Casimir bounds for spins 1/2 on a polyhedron of 4 triangles and 8 quadrilaterals

All 12 sites have spin s = 1/2. H = Σ J Sᵢ·Sⱼ over 22 bonds:
J = 1 on the path 1–2–…–12, 1–4, 1–8, 2–4, 2–7, 3–6, 5–8, 5–10, 6–11, 7–12, 9–11, 9–12
Bound E₀, the lowest of its 4096 energies, by splitting H into solvable pieces.

Bounds are rounded outwards (lower ones down, upper ones up). Gaps, the slack and its shares come from the printed numbers.

If H is a sum of pieces, E₀ is at least the sum of their lowest eigenvalues. S(A) sums the spins on the sites A, so S(A)² = Σ s(s+1) + 2Σ Sᵢ·Sⱼ. Two such spins of sizes a and b, coupled to c (written a ⊗ b → c), have S(A)·S(B) = [c(c+1) − a(a+1) − b(b+1)]/2. Images are under the 8 symmetries generated by (2 4)(5 7)(10 12), (1 3)(6 8)(9 11) and (1 10 3 12)(2 9 4 11)(5 6 7 8).

Minimizing each bond, E₀ ≥ −22×(1/2)×(1/2 + 1) = −16.5. That would need S₂·S(1,3,4,7) = −4×0.75 = −3, below its minimum −1.5.

A star is a site with some of its neighbours. A linear program shares the couplings among stars:
  0.5 S₂·S(1,3,4,7) ≥ −0.5×(1/2)×(2 + 1) = −0.75; likewise S₄·S(1,2,3,5), S₉·S(8,10,11,12) and S₁₁·S(6,9,10,12)
  0.5 S₅·S(4,6,8,10) ≥ −0.5×(1/2)×(2 + 1) = −0.75; likewise S₆·S(3,5,7,11), S₇·S(2,6,8,12) and S₈·S(1,5,7,9)
  0.5 S₁·S(2,4,8) ≥ −0.5×(1/2)×(3/2 + 1) = −0.625; likewise S₃·S(2,4,6), S₁₀·S(5,9,11) and S₁₂·S(7,9,11)
Pairs in several pieces get their full J: 2×0.5 = 1 on 1–2, 1–8, 2–4, 2–7, 5–6 (and pairs equivalent by symmetry). So E₀ ≥ −4×0.75 − 4×0.75 − 4×0.625 = −8.5. No weights do better: ⟨Sᵢ·Sⱼ⟩ = −0.375 on 1–2, 1–4, 2–3, 3–4, 9–10, 9–12, 10–11, 11–12; −0.5 on 1–8, 2–7, 3–6, 4–5, 5–10, 6–11, 7–12, 8–9; −0.25 on 2–4, 5–6, 5–8, 6–7, 7–8, 9–11 obeys all such inequalities at this energy. But it makes S(1,2,4)² = 2.25 + 2×(−2×0.375 − 0.25) = 0.25, below its minimum 0.75.

Adding triangles:
  0.25 S₅·S(4,6,8,10) ≥ −0.25×(1/2)×(2 + 1) = −0.375; likewise S₆·S(3,5,7,11), S₇·S(2,6,8,12) and S₈·S(1,5,7,9)
  0.25 S₁·S(2,4,8) ≥ −0.25×(1/2)×(3/2 + 1) = −0.3125; likewise S₃·S(2,4,6), S₁₀·S(5,9,11) and S₁₂·S(7,9,11)
  0.25 S₂·S(1,3,7) ≥ −0.25×(1/2)×(3/2 + 1) = −0.3125; likewise S₄·S(1,3,5), S₉·S(8,10,12) and S₁₁·S(6,10,12)
  0.25 S₅·S(4,6,10) ≥ −0.25×(1/2)×(3/2 + 1) = −0.3125 [8 images]
  0.25 S(1,2,4)² ≥ 0.25×(1/2)×(3/2) = 0.1875; likewise S(2,3,4)², S(9,10,11)² and S(9,11,12)²
Pairs in several pieces get their full J: 0.5 + 2×0.25 = 1 on 1–2; 4×0.25 = 1 on 1–8, 2–7, 5–6; 2×0.5 = 1 on 2–4 (and pairs equivalent by symmetry). Subtract the squares' s(s+1) terms, 3×0.75 = 2.25. So E₀ ≥ −4×0.375 − 4×0.3125 − 4×0.3125 − 8×0.3125 + 4×0.1875 − 2.25 = −8. Bicliques such as S(1,3)·S(2,4) gain nothing.

S(A)², S(B)² and S(A)·S(B) commute, so mixed pieces are solvable too, bonded or not:
  (16/41) S₂·S(1,3,4,7) + (2/41) S(1,3,4,7)² is least at 1/2 ⊗ 2 → 3/2: (16/41)×(−3/2) + (2/41)×6 = −12/41 [4 images]
  (39/82) S₅·S(4,6,8,10) + (1/41) S(4,6,8,10)² is least at 1/2 ⊗ 2 → 3/2: (39/82)×(−3/2) + (1/41)×6 = −93/164 [4 images]
  (39/82) S₁·S(2,4,8) + (13/164) S(2,4,8)² is least at 1/2 ⊗ 3/2 → 1: (39/82)×(−5/4) + (13/164)×(15/4) = −195/656 [4 images]
  (3/82) S₂·S(1,3,7) − (2/41) S(1,3,7)² is least at 1/2 ⊗ 3/2 → 1: (3/82)×(−5/4) − (2/41)×(15/4) = −75/328 [4 images]
  −(4/41) S(2,7)·S(4,5) + (1/41) S(2,7)² + (1/41) S(4,5)² is least at 1 ⊗ 1 → 2: −(4/41)×1 + (1/41)×2 + (1/41)×2 = 0 [2 images]
  (1/41) S₅·S(4,6,10) − (1/82) S(4,6,10)² is least at 1/2 ⊗ 3/2 → 1: (1/41)×(−5/4) − (1/82)×(15/4) = −25/328 [8 images]
  −(1/41) S₁·S₅ ≥ −(1/41)×(1/2)×(1/2) = −1/164; likewise S₁·S₇, S₃·S₅, S₃·S₇, S₆·S₁₀, S₆·S₁₂, S₈·S₁₀ and S₈·S₁₂
  −(15/82) S₂·S₆ ≥ −(15/82)×(1/2)×(1/2) = −15/328; likewise S₂·S₈, S₄·S₆, S₄·S₈, S₅·S₉, S₅·S₁₁, S₇·S₉ and S₇·S₁₁
Pairs in several pieces get their full J: 39/82 + 16/41 + 4/41 + 3/82 = 1 on 1–2; 2×4/41 − 2×4/41 = 0 on 1–3; 4/41 + 2/41 − 2×1/41 − 4/41 = 0 on 1–5; 2×39/82 + 2×1/41 = 1 on 1–8, 5–6; 2/41 − 2×1/41 = 0 on 1–9; 2×16/41 + 2×13/82 − 4/41 = 1 on 2–4; 4/41 − 4/41 = 0 on 2–5; 13/82 + 2/41 − 1/41 − 15/82 = 0 on 2–6; 39/82 + 16/41 + 2/41 + 3/82 + 2×1/41 = 1 on 2–7; 2×2/41 − 4/41 = 0 on 5–7 (and pairs equivalent by symmetry). Subtract the squares' s(s+1) terms, (59/41)×(3/4) = 177/164. So E₀ ≥ −4×12/41 − 4×93/164 − 4×195/656 − 4×75/328 − 8×25/328 − 8×1/164 − 8×15/328 − 177/164 = −627/82.

Any state's mean energy bounds E₀ from above. A collinear state with 2, 4, 6, 8, 10, 12 down frustrates 2–4, 9–11 and gives −20×0.25 + 2×0.25 = −4.5. In a coupled state Sᵢ acts as gᵢS(A) (projection theorem), with g = 1 at first. Joining A to B adds the energy K times the product S(A)·S(B), where K = Σ J gᵢgⱼ over the bonds between them:
  Align S(1,3,5) to 3/2: g = 1/3.
  Align S(6,10,12) to 3/2: g = 1/3.
  S(6,10,12) with S₁₁, 3/2 ⊗ 1/2 → 1: product (2 − 3.75 − 0.75)/2 = −1.25, K = 3×1×(1/3) = 1, energy −1.25; g scales by (3.75 − 1.25)/2 = 5/4 and −1/4.
  S(6,10,11,12) with S₈, 1 ⊗ 1/2 → 3/2: product (3.75 − 2 − 0.75)/2 = 0.5, K = 0, energy 0; g scales by (2 + 0.5)/3.75 = 2/3 and 1/3.
  S(6,8,10,11,12) with S₉, 3/2 ⊗ 1/2 → 1: product (2 − 3.75 − 0.75)/2 = −1.25, K = 1×(1/3) + 2×1×(5/18) + 1×(−1/6) = 13/18, energy −65/72; g scales by (3.75 − 1.25)/2 = 5/4 and −1/4.
  S₂ with S(6,8…12), 1/2 ⊗ 1 → 3/2: product (3.75 − 0.75 − 2)/2 = 0.5, K = 0, energy 0; g scales by (0.75 + 0.5)/3.75 = 1/3 and 2/3.
  S(1,3,5) with S₄, 3/2 ⊗ 1/2 → 1: product (2 − 3.75 − 0.75)/2 = −1.25, K = 3×1×(1/3) = 1, energy −1.25; g scales by (3.75 − 1.25)/2 = 5/4 and −1/4.
  S(2,6,8…12) with S₇, 3/2 ⊗ 1/2 → 1: product (2 − 3.75 − 0.75)/2 = −1.25, K = 1×(1/3) + 2×1×(25/108) + 1×(5/18) = 29/27, energy −145/108; g scales by (3.75 − 1.25)/2 = 5/4 and −1/4.
  S(1,3,4,5) with S(2,6…12), 1 ⊗ 1 → 0: product (0 − 2 − 2)/2 = −2, K = 2×1×(5/12)×(5/12) + 2×1×(25/72)×(5/12) + 3×1×(125/432)×(5/12) + 1×(−1/4)×(5/12) = 515/576, energy −515/288.
So E₀ ≤ −2×1.25 − 65/72 − 145/108 − 515/288 = −5645/864, with S = 0.

method | certified E₀ | relative gap to −7.0830
22 bonds | ≥ −16.5000 | 133%
+ 104 stars | ≥ −8.5000 | 20%
+ 4 triangles | ≥ −8.0000 | 13%
+ 11 bicliques | ≥ −8.0000 | 13%
42 pieces as above | ≥ −7.6464 | 8.0%
best mixed pieces found on pairs, ≤ 6 connected sites, stars or bicliques (0.1 s) | ≥ −7.6196 | 7.6%
SDP, ⟨O†O⟩ ≥ 0 for O linear in the spins (15 moments, <0.1 s) | ≥ −13.5001 | 91%
SDP, O quadratic (243 moments, 0.3 s) | ≥ −7.1551 | 1.0%
collinear | ≤ −4.5000 | 36%
coupled | ≤ −6.5335 | 7.8%
diagonalization (blocks ≤ 297, <0.1 s) | −7.0831 to −7.0830 | 0

Uncertified ⟨Sᵢ·Sⱼ⟩, averaged over images, in the ground state (coupled state in brackets): −0.409 (−0.382) on 1–2, −0.351 (−0.265) on 1–8, 0.214 (0.208) on 2–4, −0.371 (−0.417) on 2–7, −0.339 (−0.292) on 5–6. The last split's slack, −7.083 + 7.6464 = 0.5634, divides among its pieces by how far their means in that state (from unrounded correlations) exceed their minima:
piece | mean | minimum | share with images
(39/82) S₅·S(4,6,8,10) + (1/41) S(4,6,8,10)² | −0.535 | −93/164 | 23%
(16/41) S₂·S(1,3,4,7) + (2/41) S(1,3,4,7)² | −0.2675 | −12/41 | 18%
(39/82) S₁·S(2,4,8) + (13/164) S(2,4,8)² | −0.279 | −195/656 | 13%
(1/41) S₅·S(4,6,10) − (1/82) S(4,6,10)² | −0.0674 | −25/328 | 13%
−(15/82) S₂·S₆ | −0.0371 | −15/328 | 12%
−(4/41) S(2,7)·S(4,5) + (1/41) S(2,7)² + (1/41) S(4,5)² | 0.030 | 0 | 11%
(3/82) S₂·S(1,3,7) − (2/41) S(1,3,7)² | −0.2156 | −75/328 | 9%
−(1/41) S₁·S₅ | −0.0050 | −1/164 | 2%
Rounding makes the shares total 101%.

Diagonalization finds S = 0 for the ground state. It puts other total spins, led by 1, above −6.4243, so at least 0.6587 higher.